Weighted cluster bounds for the extended Hubbard model on the square lattice at n = 1/5

Spin-½ electrons move on an infinite two-dimensional lattice. The bond vectors, in the lattice basis, are (1,0), (0,1). Each site has four bonds.

  H = Σ_bonds [−t T_ij + V n_i n_j] + Σ_sites U d_i,

with T_ij = Σ_σ (c†_iσ c_jσ + h.c.), n_i = n_i↑ + n_i↓ and d_i = n_i↑ n_i↓. Here t = 1, V = 1 and U = 6. There are n = 1/5 electrons per site, and e is the ground-state energy per site. How well do clusters of 2 to 8 sites bound e from below?

Bounds are rounded outwards (lower ones down, upper ones up), and levels are rounded down unless marked “about”; a tiny safety margin can shift even round values. Unless stated otherwise, gaps and percentages come from the printed numbers.

Single bonds. Sharing each site's terms equally among its bonds writes H as a sum of two-site operators h.
  2 per cell: h = −T_12 + n_1 n_2 + 1.5(d_1 + d_2). Its covalent and even ionic singlets form [[1, −2], [−2, 1.5]]. With N = 0 to 4 electrons the lowest levels are 0, −1, 1.25 − 0.25√65 ≥ −0.7656, 2.5 and 7.
A bond holds N = 2/5 on average, and the cheapest mixture has N = 0 and 1, with weights 3/5 and 2/5, so e ≥ 2 × [3/5 × (0) + 2/5 × (−1)] = −0.8000.

Upper bounds come from trial states. Uncorrelated sites, filled at random so as to minimize just the on-site terms, have energy 0.08. A Hartree–Fock state with no appreciable local spins and about equal densities on all sites gives e ≤ −0.5696. Separate strips holding 7/8 of the bonds, in matrix-product states of bond dimension 50, give e ≤ −0.5493. A gap is the distance from a lower bound to −0.5696, relative to the energy 0.08 + 0.5696 = 0.6496 gained over the uncorrelated sites.

Anderson's clusters. Averaging a ground state over the lattice's symmetries keeps its energy and gives equivalent terms equal means. So if a cluster operator h has the same total coefficient, for each type of term, as one cell of H − μ Σ n_i, then e − 0.2μ = ⟨h⟩, which is at least the lowest level λ of h over all sectors of particle number and Sᶻ. Each bound has its own best μ, and a cluster's means refer to a mixture of the lowest states of h with the right density. The table gives the lower bound on e when each total is shared equally, and when the shares are optimized. Sites are named by position, so 10 is the site at (1,0).
row | sites | shape | bonds | largest sector | equal weights | optimized | gap | seconds
(a) | 00 01 10 | path | 2 | 9 | −0.8486 | −0.8001 | 35% | <0.1
(b) | 00 01 10 11 | 4-ring | 4 | 36 | −0.8001 | −0.8001 | 35% | <0.1
(c) | 00 01 02 11 | star | 3 | 36 | −0.9238 | −0.8001 | 35% | <0.1
(d) | 00 01 02 10 11 | 4-ring, one dangling site | 5 | 100 | −0.8544 | −0.8001 | 35% | 0.1
(e) | 01 10 11 12 21 | star | 4 | 100 | −1.0001 | −0.8001 | 35% | 0.1
(f) | 00 01 02 10 11 12 | two 4-rings | 7 | 400 | −0.7827 | −0.7616 | 30% | 0.3
(g) | 01 02 10 11 12 21 | 4-ring, two dangling sites | 6 | 400 | −0.8574 | −0.7624 | 30% | 0.4
(h) | 00 01 02 10 11 12 21 | two 4-rings, one dangling site | 8 | 1225 | −0.8054 | −0.7440 | 27% | 1
(i) | 00 01 02 10 11 12 20 21 | three 4-rings | 10 | 4900 | −0.7733 | −0.7368 | 26% | 10
(j) | 01 02 10 11 12 13 21 22 | two 4-rings, two dangling sites | 9 | 4900 | −0.8290 | −0.7348 | 25% | 5
With equal weights (c), (d), (e), (g), (h) and (j) each lose to some smaller cluster. Optimized, (f) with 6 sites beats every equal-weight row. At equal size, optimized (j) beats (i) despite having fewer bonds.

Number the sites as listed, from 1. Row (f) has bonds 12 14 23 25 36 45 56. Its optimized weights, at μ = −2.83, round to
  h = −1.53(T_12 + T_23 + T_45 + T_56)/4 − 0.08(T_14 + T_36)/2 − 0.39 T_25 + 2.66(d_1 + d_3 + d_4 + d_6)/4 + 3.34(d_2 + d_5)/2 + 0.75(n_1 n_2 + n_2 n_3 + n_4 n_5 + n_5 n_6)/4 + 0.77(n_1 n_4 + n_3 n_6)/2 + 0.48 n_2 n_5 + 0.98(n_1 + n_3 + n_4 + n_6)/4 + 1.85(n_2 + n_5)/2.
With 0, 1, 2, … electrons the lowest levels are about 0.00, −0.196, −0.195, 0.17, 0.72, 1.63, 2.75, 4.18, 5.83, 8.16, 10.85, 14.86, 19.66. The proved minimum gives e ≥ −0.1956 − 2.83 × 0.2 = −0.7616.

Row (j) has bonds 12 14 25 34 45 47 56 58 78. In its certificate, at μ = −3.05, h is the sum over rows of the coefficient times the average of the operators.
operators | equal share | mean at equal shares (uncertified) | optimized coefficient, rounded
T_ij, total −2:
  T_12, T_78 | 2/9 | 0.35 | −0.02
  T_14, T_25, T_47, T_58 | 4/9 | 0.50 | −0.71
  T_34, T_56 | 2/9 | 0.32 | −0.38
  T_45 | 1/9 | 0.70 | −0.89
d_i, total 6:
  d_1, d_2, d_7, d_8 | 1/2 | 0.002 | 1.17
  d_3, d_6 | 1/4 | 0.0003 | 0.52
  d_4, d_5 | 1/4 | 0.01 | 4.31
n_i n_j, total 2:
  n_1 n_2, n_7 n_8 | 2/9 | 0.01 | 0.25
  n_1 n_4, n_2 n_5, n_4 n_7, n_5 n_8 | 4/9 | 0.03 | 1.28
  n_3 n_4, n_5 n_6 | 2/9 | 0.01 | 0.57
  n_4 n_5 | 1/9 | 0.07 | −0.1
n_i, total 3.05:
  n_1, n_2, n_7, n_8 | 1/2 | 0.18 | 0.4
  n_3, n_6 | 1/4 | 0.07 | 0.24
  n_4, n_5 | 1/4 | 0.36 | 2.41
The levels are about 0.00, −0.125, −0.125, 0.03, 0.20, 0.42, 0.69, 1.06, 1.44, 1.94, 2.46, 3.10, 3.77, 6.03, 8.95, 14.18, 20.10. The proved minimum gives e ≥ −0.1252 − 3.05 × 0.2 = −0.7352. A separate certificate, not shown, has less rounded coefficients, and its own minimum over all particle numbers gives −0.7348. Equal weights let ⟨T_45⟩ exceed ⟨T_34⟩ by 0.38, and the optimum brings both to about 0.39.

Reweighting (j) gains 0.0942, or 36% of its gap at equal weights. By the unrounded bounds of separate runs, reweighting only n_i gives 93% of that gain, only T_ij gives 75%, only n_i n_j gives 30% and only d_i gives 21%. Reweighting all but n_i gives 94%, all but T_ij gives 98%, all but n_i n_j gives 99% and all but d_i gives 96%.

The gap 0.1652 of (j) splits among the terms of H by the difference of their uncertified means:
term | coefficient per site | mean in the bound | in the best trial state | part of the gap
T_ij | −2 | 0.39045 | 0.34037 | 0.1002
d_i | 6 | 0.00276 | 0.01000 | 0.0434
n_i n_j | 2 | 0.01478 | 0.02552 | 0.0215
These approximate parts add up to 0.1651.

Result: −0.7348 ≤ e ≤ −0.5696, a gap of 25%. The lower bound comes from the separate certificate for row (j).